Pair creation of bosons on a tetrahedron

The a are boson annihilation operators. Enclose the lowest eigenvalue E₀ of
  (a) H = 13a₁†a₁ + 12a₂†a₂ + 13a₃†a₃ + 13a₄†a₄ + (2a₁a₂ + 2a₁a₃ + 2a₁a₄ + 4a₂a₃ + 4a₂a₄ + 4a₃a₄ + h.c.)
  (b) H = 9a₁†a₁ + 9a₂†a₂ + 9a₃†a₃ + 9a₄†a₄ + (2a₁a₂ + 2a₁a₃ + 2a₁a₄ + 2a₂a₃ + 2a₂a₄ + 2a₃a₄ + h.c.)
  (c) H = 11a₁†a₁ + 13a₂†a₂ + 13a₃†a₃ + 13a₄†a₄ − (2a₁a₂ − 4a₁a₃ − 4a₁a₄ + 2a₂a₃ + 2a₂a₄ − 3a₃a₄ + h.c.)

Bounds are rounded outwards (lower ones down, upper ones up). Percentages come from the rounded numbers as printed.

(a) Write |A|² for A†A, and share each pair term between the squares of its two sites:
  |10a₁ + a₂† + a₃† + a₄†|² = 3 + 100a₁†a₁ + a₂†a₂ + a₃†a₃ + a₄†a₄ + (10a₁a₂ + 10a₁a₃ + 10a₁a₄ + a₃†a₂ + a₄†a₂ + a₄†a₃ + h.c.)
  |a₁† + 10a₂ + 2a₃† + 2a₄†|² = 9 + a₁†a₁ + 100a₂†a₂ + 4a₃†a₃ + 4a₄†a₄ + (10a₁a₂ + 2a₃†a₁ + 2a₄†a₁ + 20a₂a₃ + 20a₂a₄ + 4a₄†a₃ + h.c.)
  |a₁† + 2a₂† + 11a₃ + 2a₄†|² = 9 + a₁†a₁ + 4a₂†a₂ + 121a₃†a₃ + 4a₄†a₄ + (2a₂†a₁ + 11a₁a₃ + 2a₄†a₁ + 22a₂a₃ + 4a₄†a₂ + 22a₃a₄ + h.c.)
  |a₁† + 2a₂† + 2a₃† + 11a₄|² = 9 + a₁†a₁ + 4a₂†a₂ + 4a₃†a₃ + 121a₄†a₄ + (2a₂†a₁ + 2a₃†a₁ + 11a₁a₄ + 4a₃†a₂ + 22a₂a₄ + 22a₃a₄ + h.c.)
Subtracting these from H with weights 1/10, 1/10, 1/11, 1/11 leaves R, where
  110R = −312 + 299a₁†a₁ + 129a₂†a₂ + 125a₃†a₃ + 125a₄†a₄ − (40a₂†a₁ + 42a₃†a₁ + 42a₄†a₁ + 51a₃†a₂ + 51a₄†a₂ + 55a₄†a₃ + h.c.).
The quadratic part of 110R is (1/125)|−42a₁ − 51a₂ + 125a₃ − 55a₄|² + (18/875)|−42a₁ − 51a₂ + 70a₄|² + (22/3045)|−161a₁ + 87a₂|² + (5335/87)|a₁|², so E₀ ≥ −156/55 ≥ −2.8364.

For an upper bound, take (14 − a₁†a₂† − a₁†a₃† − a₁†a₄† − 2a₂†a₃† − 2a₂†a₄† − 2a₃†a₄†)|0⟩. With amplitudes v₀ and vᵢⱼ, pair couplings g and frequencies ω, the energy is 2v₀Σ gᵢⱼvᵢⱼ + Σ (ωᵢ + ωⱼ)vᵢⱼ² over the squared norm. So ⟨H⟩ = [28·(−30) + 25 + 26 + 26 + 25·4 + 25·4 + 26·4]/211 = −459/211 ≤ −2.1753.

Hence −2.8364 ≤ E₀ ≤ −2.1753, a gap of 30% of the trial energy's depth below the vacuum (at 0). Numerically (uncertified) E₀ ≈ −2.7013, so the upper bound has 80% of the slack.

(b) Take
  |7a₁ + a₂† + a₃† + a₄†|² = 3 + 49a₁†a₁ + a₂†a₂ + a₃†a₃ + a₄†a₄ + (7a₁a₂ + 7a₁a₃ + 7a₁a₄ + a₃†a₂ + a₄†a₂ + a₄†a₃ + h.c.)
  |a₁† + 7a₂ + a₃† + a₄†|² = 3 + a₁†a₁ + 49a₂†a₂ + a₃†a₃ + a₄†a₄ + (7a₁a₂ + a₃†a₁ + a₄†a₁ + 7a₂a₃ + 7a₂a₄ + a₄†a₃ + h.c.)
  |a₁† + a₂† + 8a₃ + a₄†|² = 3 + a₁†a₁ + a₂†a₂ + 64a₃†a₃ + a₄†a₄ + (a₂†a₁ + 8a₁a₃ + a₄†a₁ + 8a₂a₃ + a₄†a₂ + 8a₃a₄ + h.c.)
  |a₁† + a₂† + a₃† + 8a₄|² = 3 + a₁†a₁ + a₂†a₂ + a₃†a₃ + 64a₄†a₄ + (a₂†a₁ + a₃†a₁ + 8a₁a₄ + a₃†a₂ + 8a₂a₄ + 8a₃a₄ + h.c.)
Subtracting these from H with weights 1/7, 1/7, 1/8, 1/8 leaves R, where
  56R = −90 + 90a₁†a₁ + 90a₂†a₂ + 33a₃†a₃ + 33a₄†a₄ − (14a₂†a₁ + 15a₃†a₁ + 15a₄†a₁ + 15a₃†a₂ + 15a₄†a₂ + 16a₄†a₃ + h.c.).
The quadratic part of 56R is (1/33)|−15a₁ − 15a₂ + 33a₃ − 16a₄|² + (49/561)|−15a₁ − 15a₂ + 17a₄|² + (8/2295)|135a₁ − 86a₂|² + (5096/135)|a₂|², so E₀ ≥ −45/28 ≥ −1.6072.

For an upper bound, take (10 − a₁†a₂† − a₁†a₃† − a₁†a₄† − a₂†a₃† − a₂†a₄† − a₃†a₄†)|0⟩. So ⟨H⟩ = [20·(−12) + 18 + 18 + 18 + 18 + 18 + 18]/106 = −66/53 ≤ −1.2452.

Hence −1.6072 ≤ E₀ ≤ −1.2452, a gap of 29% of the trial energy's depth below the vacuum (at 0). Numerically E₀ ≈ −1.4835, so the upper bound has 66% of the slack.

(c) Take
  |9a₁ − a₂† + 2a₃† + 2a₄†|² = 9 + 81a₁†a₁ + a₂†a₂ + 4a₃†a₃ + 4a₄†a₄ − (9a₁a₂ − 18a₁a₃ − 18a₁a₄ + 2a₃†a₂ + 2a₄†a₂ − 4a₄†a₃ + h.c.)
  |−a₁† + 11a₂ − a₃† − a₄†|² = 3 + a₁†a₁ + 121a₂†a₂ + a₃†a₃ + a₄†a₄ − (11a₁a₂ − a₃†a₁ − a₄†a₁ + 11a₂a₃ + 11a₂a₄ − a₄†a₃ + h.c.)
  |4a₁† − 2a₂† + 22a₃ + 3a₄†|² = 29 + 16a₁†a₁ + 4a₂†a₂ + 484a₃†a₃ + 9a₄†a₄ − (8a₂†a₁ − 88a₁a₃ − 12a₄†a₁ + 44a₂a₃ + 6a₄†a₂ − 66a₃a₄ + h.c.)
  |4a₁† − 2a₂† + 3a₃† + 22a₄|² = 29 + 16a₁†a₁ + 4a₂†a₂ + 9a₃†a₃ + 484a₄†a₄ − (8a₂†a₁ − 12a₃†a₁ − 88a₁a₄ + 6a₃†a₂ + 44a₂a₄ − 66a₃a₄ + h.c.)
Subtracting these from H with weights 1/9, 1/11, 1/44, 1/44 leaves R, where
  396R = −1026 + 468a₁†a₁ + 676a₂†a₂ + 499a₃†a₃ + 499a₄†a₄ + (144a₂†a₁ − 144a₃†a₁ − 144a₄†a₁ + 142a₃†a₂ + 142a₄†a₂ − 212a₄†a₃ + h.c.).
Its quadratic part is diagonally dominant, hence nonnegative, so E₀ ≥ −57/22 ≥ −2.5910.

For an upper bound, take (13 + a₁†a₂† − 2a₁†a₃† − 2a₁†a₄† + a₂†a₃† + a₂†a₄† − a₃†a₄†)|0⟩. So ⟨H⟩ = [26·(−25) + 24 + 24·4 + 24·4 + 26 + 26 + 26]/181 = −356/181 ≤ −1.9668.

Hence −2.5910 ≤ E₀ ≤ −1.9668, a gap of 32% of the trial energy's depth below the vacuum (at 0). Numerically E₀ ≈ −2.4357, so the upper bound has 75% of the slack.